Weighted Anderson clusters for a spin-(1, ½, ½, ½, 2) Heisenberg strip with five sites, two triangles and one pendant spin per cell

Each cell n ∈ ℤ has spins aₙ, bₙ, cₙ, dₙ and fₙ of lengths 1, ½, ½, ½ and 2 (ħ = 1), and

H = Σₙ [aₙ·bₙ + aₙ·cₙ + bₙ·cₙ + bₙ·dₙ + cₙ·dₙ + dₙ·fₙ + dₙ·aₙ₊₁].

Bound the ground-state energy per cell, e, by sharing each coupling among its copies in a finite cluster, equally and then optimally.

Gaps come from the printed, rounded bounds.

If the translates of K add up to H, then e is at least K's lowest level. All bounds are verified and rounded outwards. On the consecutive sites a₁, b₁, c₁, d₁, f₁, a₂ (written a₁…a₂), equal shares give

K = a₁·b₁ + a₁·c₁ + b₁·c₁ + b₁·d₁ + c₁·d₁ + d₁·f₁ + d₁·a₂.

The lowest sectors of K begin at −3.006 for total spin ½ (11 multiplets), −3.477 for 3/2 (18), −3.9602 for 5/2 (18) and −3.119 for 7/2 (12). So e ≥ −3.961.

On a₁…b₂, equal shares give

K = (1/2) (a₁·b₁ + a₂·b₂) + a₁·c₁ + b₁·c₁ + b₁·d₁ + c₁·d₁ + d₁·f₁ + d₁·a₂.

The lowest sectors of K begin at −3.386 for total spin 1 (29 multiplets), −3.945 for 2 (36), −3.589 for 3 (30) and −2.921 for 4 (17). So e ≥ −3.945.

The lowest multiplet has ⟨a₁·b₁⟩ = −0.77 and ⟨a₂·b₂⟩ = −0.94. To first order, moving part of a positive coupling to a copy with a higher mean raises the level. Optimizing and rounding gives

K = 0.75 a₁·b₁ + 0.25 a₂·b₂ + a₁·c₁ + b₁·c₁ + b₁·d₁ + c₁·d₁ + d₁·f₁ + d₁·a₂.

The lowest sectors of K begin at −3.368 for total spin 1, −3.928 for 2, −3.614 for 3 and −2.962 for 4. So e ≥ −3.928.

Matrix-product states of bond dimension χ give e ≤ −3.616 (χ = 2), −3.769 (χ = 4), −3.785 (χ = 8), −3.788 (χ = 16) and −3.789 (χ = 32 to 48). For 9 of the 16 clusters tried, picked by their results, the table has the lower bound with equal shares, that level's total spin, and the bound with optimized shares. A gap is the distance to −3.789 as a fraction of |e| ≈ 3.789.

cluster | spins | states | equal shares | total spin | gap | optimized | gap | time
a₁…a₂ | 6 | 360 | −3.961 | 5/2 | 4.5% | −3.961 | 4.5% | 0.01 s
a₁…b₂ | 7 | 720 | −3.945 | 2 | 4.1% | −3.928 | 3.7% | 0.03 s
b₁…d₂ | 8 | 960 | −4.210 | 2 | 11% | −3.895 | 2.8% | 0.04 s
a₁…c₂ | 8 | 1440 | −3.850 | 3/2 | 1.6% | −3.850 | 1.6% | 0.02 s
c₁…f₂ | 8 | 2400 | −3.964 | ½ | 4.6% | −3.955 | 4.4% | 0.05 s
d₁…a₃ | 8 | 3600 | −3.933 | 1 | 3.8% | −3.891 | 2.7% | 0.09 s
f₁…b₃ | 8 | 3600 | −3.945 | degenerate | 4.1% | −3.928 | 3.7% | 0.05 s
a₁…d₂ | 9 | 2880 | −3.978 | 2 | 5.0% | −3.832 | 1.1% | 0.06 s
a₁…f₂ | 10 | 14400 | −3.952 | 0 | 4.3% | −3.832 | 1.1% | 0.7 s

So −3.832 ≤ e ≤ −3.789. The lower bound comes from the row a₁…d₂, whose shares are listed below. The cluster c₁…f₂, which cuts a₁·c₁, b₁·c₁, b₁·d₁ on the left and d₂·a₃ on the right, leaves an optimized gap of 0.166, which is 2.7 times the 0.061 of a₁…c₂, which cuts d₀·a₁ on the left and b₂·d₂, c₂·d₂ on the right.

On a₁…d₂, the rounded shares below, listed from left to right, prove e ≥ −3.832. At the optimum, some state of the lowest level gives all copies of a term one mean. The means are uncertified.

term | copies' means at equal shares | new shares | common mean at the optimum | trial state
aₙ·bₙ | −0.95, −0.75 | 0.38, 0.62 | −0.879 | −0.877
aₙ·cₙ | −0.95, −0.75 | 0.38, 0.62 | −0.879 | −0.877
bₙ·cₙ | 0.25, 0.25 | 0.5, 0.5 | 0.250 | 0.250
bₙ·dₙ | −0.16, −0.45 | 0.86, 0.14 | −0.252 | −0.241
cₙ·dₙ | −0.16, −0.45 | 0.86, 0.14 | −0.252 | −0.241
dₙ·fₙ | −1.33 | 1 | −1.307 | −1.320
dₙ·aₙ₊₁ | −0.58 | 1 | −0.513 | −0.482

With coupling J on dₙ·aₙ₊₁, the cluster a₁…b₂ has these rounded best shares. The upper bounds use χ ≤ 16.

J | equal-share bound | shares of aₙ·bₙ | e ≥ | e ≤
0.25 | −3.598 | 0.9, 0.1 | −3.556 | −3.519
0.5 | −3.691 | 0.75, 0.25 | −3.661 | −3.587
1.5 | −4.267 | 0.6, 0.4 | −4.259 | −4.061
2 | −4.636 | 0.6, 0.4 | −4.632 | −4.387